H₄³⁺ as an irregular planar cluster: a two-sided bound from Temple's inequality, with the next level bounded by Sturmians

An electron moves around these fixed nuclei, with positions (x, y, z) in bohr:
  1: charge 1 at (−1.8, −0.1, 0)
  2: charge 1 at (0.2, −1.2, 0)
  3: charge 1 at (0, 1.3, 0)
  4: charge 1 at (1.7, 0, 0)
E is the ground-state energy. In atomic units, without the constant repulsion between the nuclei, H = −∇²/2 + V, where V is the sum over the nuclei of −(charge)/(distance from the nucleus). Write Δ for ∇².
A variational calculation with many Gaussians gives E ≈ −2.0640 (computed). It guides the search, but the proof does not rely on it. The task is to bound E from both sides, without a basis set. Proved bounds are rounded outwards at each step, and the window comes from the printed bounds.

Let E₁ be the next level among states that are even in z, as the lowest one is. On these states (H − E)(H − E₁) ≥ 0, as no level lies between. For a trial state with mean ⟨H⟩ < E₁ and variance σ² = ⟨H²⟩ − ⟨H⟩², that gives
  ⟨H⟩ − σ²/(E₁ − ⟨H⟩) ≤ E ≤ ⟨H⟩ (Temple's inequality).
E₁ may be replaced by a proved lower bound that is still above ⟨H⟩, but not by a variational estimate, which is too high. So first bound E₁ from below.

Let T = (k² − ∇²)/2. By the Birman–Schwinger principle, H has as many levels below −k²/2 as −kT⁻¹V has eigenvalues above k. For one nucleus of charge Z, that operator's eigenvalues are Z/n, and its eigenfunctions are the Sturmians of shell n, which are hydrogen-like orbitals that all have the exponent k. Keep the shells n ≤ N on each nucleus, and raise its other eigenvalues to Z/(N + 1). In the inner product ⟨f|T|g⟩, that gives
  −kT⁻¹V ≤ C + F,
where the number C is the sum of Z/(N + 1) over the nuclei, and F is the sum of Z(1/n − 1/(N + 1)) times the projection on each shell that is kept. F has finite rank, so its eigenvalues are those of a small matrix of the Sturmians' overlaps. These are polynomials times exponentials, such as (1 + kR) exp(−kR) for two 1s Sturmians a distance R apart. If C plus F's second largest eigenvalue on these states is at most k, then E₁ ≥ −k²/2. Here are the smallest such k, rounded up, as shells are added:
  N | size of the matrix | C | k | F's two largest eigenvalues | −k²/2, rounded down
  1 | 4 | 2.000 | 2.51 | 0.535, 0.501 | −3.16
  2 | 16 | 1.333 | 2.03 | 0.844, 0.686 | −2.07
  3 | 40 | 1.000 | 1.87 | 1.159, 0.860 | −1.75
At k = 1.87, the condition was verified in interval arithmetic, which proves E₁ ≥ −1.75.

Terms that are alike share a coefficient, and are written as sums:
  Σ is over all the nuclei
  Σ_A is over nucleus 1
  Σ_B is over nucleus 2
  Σ_D is over nucleus 4
  Σ_K is over the pair (2, 4), 1.9 apart
  Σ_L is over the pair (3, 4), 2.1 apart
  Σ_N is over the pair (1, 3), 2.3 apart
  Σ_O is over the pair (2, 3), 2.5 apart
  Σ_T is over the triple (2, 3, 4)
  Σ_U is over the triple (1, 2, 3)
Inside a sum, a, b and d are the electron's distances from the first, second and third nucleus. So |∇a| = 1 and Δa = 2/a, and c = ∇a·∇b is the cosine of the angle between the directions to the two nuclei. Also r² = x² + y² + z².

Now take ψ = P, with P a combination of Slater-like functions, so that Hψ = VP − ΔP/2. The variance is the mean square of Hψ/ψ − ⟨H⟩, the deviation of the local energy. The tables of regions show where that is large, but do not steer the search. Each round scans a fixed list of functions, with exponents and constants sized from the variational calculation, skipping any that are nearly combinations of those in use. Of the candidates that do not raise ⟨H⟩ too far, it keeps the one that gives the least σ². The others shown are sampled afterwards, favouring a low σ² or ⟨H⟩ but leaving out near-ties with the one kept. These rounds are only computed, and the last state is then treated rigorously.

Using the computed E, draw an exponent at random near 0.9√(−2E), and round it. Start with equal orbitals on all the nuclei, P = Σ(exp(−1.8a)).
Then ⟨H⟩ ≈ −1.862 and σ² ≈ 1.4. Temple's correction is about 1.4/0.11 ≈ 13.

Round 1. The variance comes from these regions:
  region | probability | share of σ² | mean deviation there
  within 0.5 of nucleus 1 | 5% | 24% | 1.6
  within 0.5 of nucleus 2 | 6% | 19% | 1.2
  within 0.5 of nucleus 3 | 5% | 21% | 1.3
  within 0.5 of nucleus 4 | 6% | 20% | 1.3
  in between | 76% | 16% | −0.4
  over 2 from every nucleus | 2% | under 0.5% | −0.33
Some of the candidates have these Laplacians:
  f = Σ_O(a exp(−1.8b)), Δf = Σ_O((2/a − 3.6a/b + 3.24a − 3.6c) exp(−1.8b)).
  f = Σ_O((a + b) exp(−0.9a − 0.9b)), Δf = Σ_O((2/a − 1.8(a + b)/a + 2/b − 1.8(a + b)/b − 3.6(1 + c) + 1.62(1 + c)(a + b)) exp(−0.9a − 0.9b)).
  f = exp(−3√(5 + r²)), Δf = (9r²/(5 + r²) + 3r²/((5 + r²)√(5 + r²)) − 9/√(5 + r²)) exp(−3√(5 + r²)).
  f = Σ_N((a + b)² exp(−0.9a − 0.9b)), Δf = Σ_N((4(a + b)/a − 1.8(a + b)²/a + 4(a + b)/b − 1.8(a + b)²/b + 4(1 + c) − 7.2(1 + c)(a + b) + 1.62(1 + c)(a + b)²) exp(−0.9a − 0.9b)).
  f = Σ_K(exp(−1.8a − 0.9b)), Δf = Σ_K((−3.6/a − 1.8/b + 4.05 + 3.24c) exp(−1.8a − 0.9b)).
With the coefficients that minimize σ² for each of the 90 candidates, the results include:
  function | its coefficient | ⟨H⟩ | σ²
  Σ_O(a exp(−1.8b)) | no gain (meaning under about 1%)
  Σ_O((a + b) exp(−0.9a − 0.9b)) | 5.4 | −2.045 | 0.0323
  exp(−3√(5 + r²)) | 1100 | −2.002 | 0.182
  Σ_N((a + b)² exp(−0.9a − 0.9b)) | 1.0 | −1.886 | 0.179
  Σ_K(exp(−1.8a − 0.9b)) | 1.4 | −1.871 | 1.36
  Σ_T((a + b + d) exp(−0.6a − 0.6b − 0.6d)) | 3.5 | −2.034 | 0.0462
Keep Σ_O((a + b) exp(−0.9a − 0.9b)). Rounded, P = Σ(exp(−1.8a)) + 5 Σ_O((a + b) exp(−0.9a − 0.9b)).
Then ⟨H⟩ ≈ −2.046 and σ² ≈ 0.033. Temple's correction is about 0.033/0.30 ≈ 0.11.

Round 2. The variance comes from these regions:
  region | probability | share of σ² | mean deviation there
  within 0.5 of nucleus 1 | 1% | 15% | 0.1
  within 0.5 of nucleus 2 | 4% | 2% | −0.06
  within 0.5 of nucleus 3 | 3% | 1% | 0.01
  within 0.5 of nucleus 4 | 2% | 10% | −0.31
  in between | 85% | 62% | −0.01
  over 2 from every nucleus | 5% | 10% | 0.25
Some of the candidates have these Laplacians:
  f = Σ_A(a² exp(−6a)), Δf = Σ_A((6 − 36a + 36a²) exp(−6a)).
  f = Σ_K(exp(−0.9a − 0.9b)), Δf = Σ_K((−1.8/a − 1.8/b + 1.62(1 + c)) exp(−0.9a − 0.9b)).
  f = x² exp(−3√(5 + r²)), Δf = (2 + 9r²x²/(5 + r²) + 3r²x²/((5 + r²)√(5 + r²)) − 21x²/√(5 + r²)) exp(−3√(5 + r²)).
  f = Σ_N(b² exp(−1.8a)), Δf = Σ_N((6 − 3.6b²/a + 3.24b² − 7.2bc) exp(−1.8a)).
  f = Σ_B(exp(−3a)), Δf = Σ_B((9 − 6/a) exp(−3a)).
With the coefficients that minimize σ² for each of the 89 candidates, the results include:
  function | its coefficient | ⟨H⟩ | σ²
  Σ_A(a² exp(−6a)) | 2.6 | −2.046 | 0.0300
  Σ_K(exp(−0.9a − 0.9b)) | 3.7 | −2.053 | 0.0220
  x² exp(−3√(5 + r²)) | 250 | −2.051 | 0.0225
  Σ_N(b² exp(−1.8a)) | −0.051 | −2.045 | 0.0294
  Σ_B(exp(−3a)) | no gain
Keep Σ_K(exp(−0.9a − 0.9b)). Rounded, P = Σ(exp(−1.8a)) + 5 Σ_O((a + b) exp(−0.9a − 0.9b)) + 4 Σ_K(exp(−0.9a − 0.9b)).
Then ⟨H⟩ ≈ −2.053 and σ² ≈ 0.022. Temple's correction is about 0.022/0.30 ≈ 0.073.

Round 3. The variance comes from these regions:
  region | probability | share of σ² | mean deviation there
  within 0.5 of nucleus 1 | 1% | 14% | within ±0.05
  within 0.5 of nucleus 2 | 4% | 2% | −0.03
  within 0.5 of nucleus 3 | 3% | 2% | −0.09
  within 0.5 of nucleus 4 | 2% | 6% | −0.16
  in between | 85% | 66% | within ±0.005
  over 2 from every nucleus | 5% | 10% | 0.22
Some of the candidates have these Laplacians:
  f = Σ_D(exp(−1.8a)/(1 + a)), Δf = Σ_D((−3.6/(a(1 + a)) + 3.24/(1 + a) − 2/(a(1 + a)²) + 3.6/(1 + a)² + 2/(1 + a)³) exp(−1.8a)).
  f = Σ_O((a + b)² exp(−0.9a − 0.9b)), Δf = Σ_O((4(a + b)/a − 1.8(a + b)²/a + 4(a + b)/b − 1.8(a + b)²/b + 4(1 + c) − 7.2(1 + c)(a + b) + 1.62(1 + c)(a + b)²) exp(−0.9a − 0.9b)).
  f = Σ_A(exp(−1.8a)/(1 + a)), Δf = Σ_A((−3.6/(a(1 + a)) + 3.24/(1 + a) − 2/(a(1 + a)²) + 3.6/(1 + a)² + 2/(1 + a)³) exp(−1.8a)).
  f = Σ_K(exp(−0.36a − 1.44b)), Δf = Σ_K((−0.72/a − 2.88/b + 0.1296(17 + 8c)) exp(−0.36a − 1.44b)).
With the coefficients that minimize σ² for each of the 88 candidates, the results include:
  function | its coefficient | ⟨H⟩ | σ²
  Σ_D(exp(−1.8a)/(1 + a)) | no gain
  Σ_O((a + b)² exp(−0.9a − 0.9b)) | −0.46 | −2.0558 | 0.0173
  Σ_A(exp(−1.8a)/(1 + a)) | −0.22 | −2.0527 | 0.0192
  Σ_K(exp(−0.36a − 1.44b)) | 0.55 | −2.0533 | 0.0213
  Σ_U(exp(−0.6a − 0.6b − 0.6d)) | 8.4 | −2.0571 | 0.0124
Keep Σ_U(exp(−0.6a − 0.6b − 0.6d)). Rounded, P = Σ(exp(−1.8a)) + 3.5 Σ_O((a + b) exp(−0.9a − 0.9b)) + 4 Σ_K(exp(−0.9a − 0.9b)) + 8 Σ_U(exp(−0.6a − 0.6b − 0.6d)).
Then ⟨H⟩ ≈ −2.057 and σ² ≈ 0.012. Temple's correction is about 0.012/0.31 ≈ 0.039.

Round 4. The variance comes from these regions:
  region | probability | share of σ² | mean deviation there
  within 0.5 of nucleus 1 | 1% | 11% | 0.04
  within 0.5 of nucleus 2 | 4% | 2% | −0.04
  within 0.5 of nucleus 3 | 3% | 4% | −0.11
  within 0.5 of nucleus 4 | 2% | 10% | −0.10
  in between | 86% | 65% | within ±0.005
  over 2 from every nucleus | 4% | 8% | 0.16
Some of the candidates have these Laplacians:
  f = Σ_L(exp(−0.9a − 0.9b)), Δf = Σ_L((−1.8/a − 1.8/b + 1.62(1 + c)) exp(−0.9a − 0.9b)).
  f = y exp(−1.8√(5 + r²))/(5 + r²), Δf = (−9y/((5 + r²)√(5 + r²)) − 10y/(5 + r²)² + 3.24r²y/(5 + r²)² + 9r²y/((5 + r²)²√(5 + r²)) + 8r²y/(5 + r²)³) exp(−1.8√(5 + r²)).
  f = x exp(−3√(2 + r²)), Δf = (9r²x/(2 + r²) + 3r²x/((2 + r²)√(2 + r²)) − 15x/√(2 + r²)) exp(−3√(2 + r²)).
  f = Σ_A(a exp(−6a)), Δf = Σ_A((2/a − 24 + 36a) exp(−6a)).
With the coefficients that minimize σ² for each of the 87 candidates, the results include:
  function | its coefficient | ⟨H⟩ | σ²
  Σ_L(exp(−0.9a − 0.9b)) | 4.3 | −2.0625 | 0.00477
  y exp(−1.8√(5 + r²))/(5 + r²) | 17 | −2.0575 | 0.0122
  x exp(−3√(2 + r²)) | 20 | −2.0578 | 0.0103
  x² exp(−3√(5 + r²)) | 150 | −2.0577 | 0.0104
  Σ_A(a exp(−6a)) | 0.27 | −2.0572 | 0.0119
Keep Σ_L(exp(−0.9a − 0.9b)). Rounded, P = Σ(exp(−1.8a)) + 2.6 Σ_O((a + b) exp(−0.9a − 0.9b)) + 5 Σ_K(exp(−0.9a − 0.9b)) + 10 Σ_U(exp(−0.6a − 0.6b − 0.6d)) + 4 Σ_L(exp(−0.9a − 0.9b)).
Then ⟨H⟩ ≈ −2.063 and σ² ≈ 0.0049. Temple's correction is about 0.0049/0.31 ≈ 0.016.

Round 5. The variance comes from these regions:
  region | probability | share of σ² | mean deviation there
  within 0.5 of nucleus 1 | 1% | 19% | 0.05
  within 0.5 of nucleus 2 | 4% | 11% | −0.09
  within 0.5 of nucleus 3 | 3% | 3% | −0.06
  within 0.5 of nucleus 4 | 3% | 14% | 0.02
  in between | 86% | 45% | within ±0.005
  over 2 from every nucleus | 3% | 8% | 0.10
Some of the candidates have these Laplacians:
  f = Σ_K(b exp(−1.8a)), Δf = Σ_K((2/b − 3.6b/a + 3.24b − 3.6c) exp(−1.8a)).
  f = Σ_L((a − b) exp(−1.8a)), Δf = Σ_L((2/a − 2/b − 7.2 + 3.6b/a + 3.24a − 3.24b + 3.6c) exp(−1.8a)).
  f = Σ_K((a − b) exp(−1.8a)), Δf = Σ_K((2/a − 2/b − 7.2 + 3.6b/a + 3.24a − 3.24b + 3.6c) exp(−1.8a)).
  f = Σ_A(a exp(−1.8a)), Δf = Σ_A((2/a − 7.2 + 3.24a) exp(−1.8a)).
With the coefficients that minimize σ² for each of the 86 candidates, the results include:
  function | its coefficient | ⟨H⟩ | σ²
  Σ_K(b exp(−1.8a)) | 0.14 | −2.0629 | 0.00386
  Σ_L((a − b) exp(−1.8a)) | −0.039 | −2.0624 | 0.00460
  Σ_K((a − b) exp(−1.8a)) | −0.082 | −2.0627 | 0.00418
  Σ_A(a exp(−1.8a)) | 0.21 | −2.0624 | 0.00409
Keep Σ_K(b exp(−1.8a)). Rounded, P = Σ(exp(−1.8a)) + 2.7 Σ_O((a + b) exp(−0.9a − 0.9b)) + 6 Σ_K(exp(−0.9a − 0.9b)) + 12 Σ_U(exp(−0.6a − 0.6b − 0.6d)) + 5 Σ_L(exp(−0.9a − 0.9b)) + 0.14 Σ_K(b exp(−1.8a)).
Then ⟨H⟩ ≈ −2.063 and σ² ≈ 0.0039. Temple's correction is about 0.0039/0.31 ≈ 0.013.
One more round still finds a gain, but only five rounds were planned, so stop here.

For the last state kept, integration with interval arithmetic on boxes, with separate bounds at the nuclei and far away, gives −2.0634 ≤ ⟨H⟩ ≤ −2.0623 and σ² ≤ 0.00401. Temple's correction is at most 0.00401/0.312 ≤ 0.0129, which proves −2.0763 ≤ E ≤ −2.0623, a window of 0.014.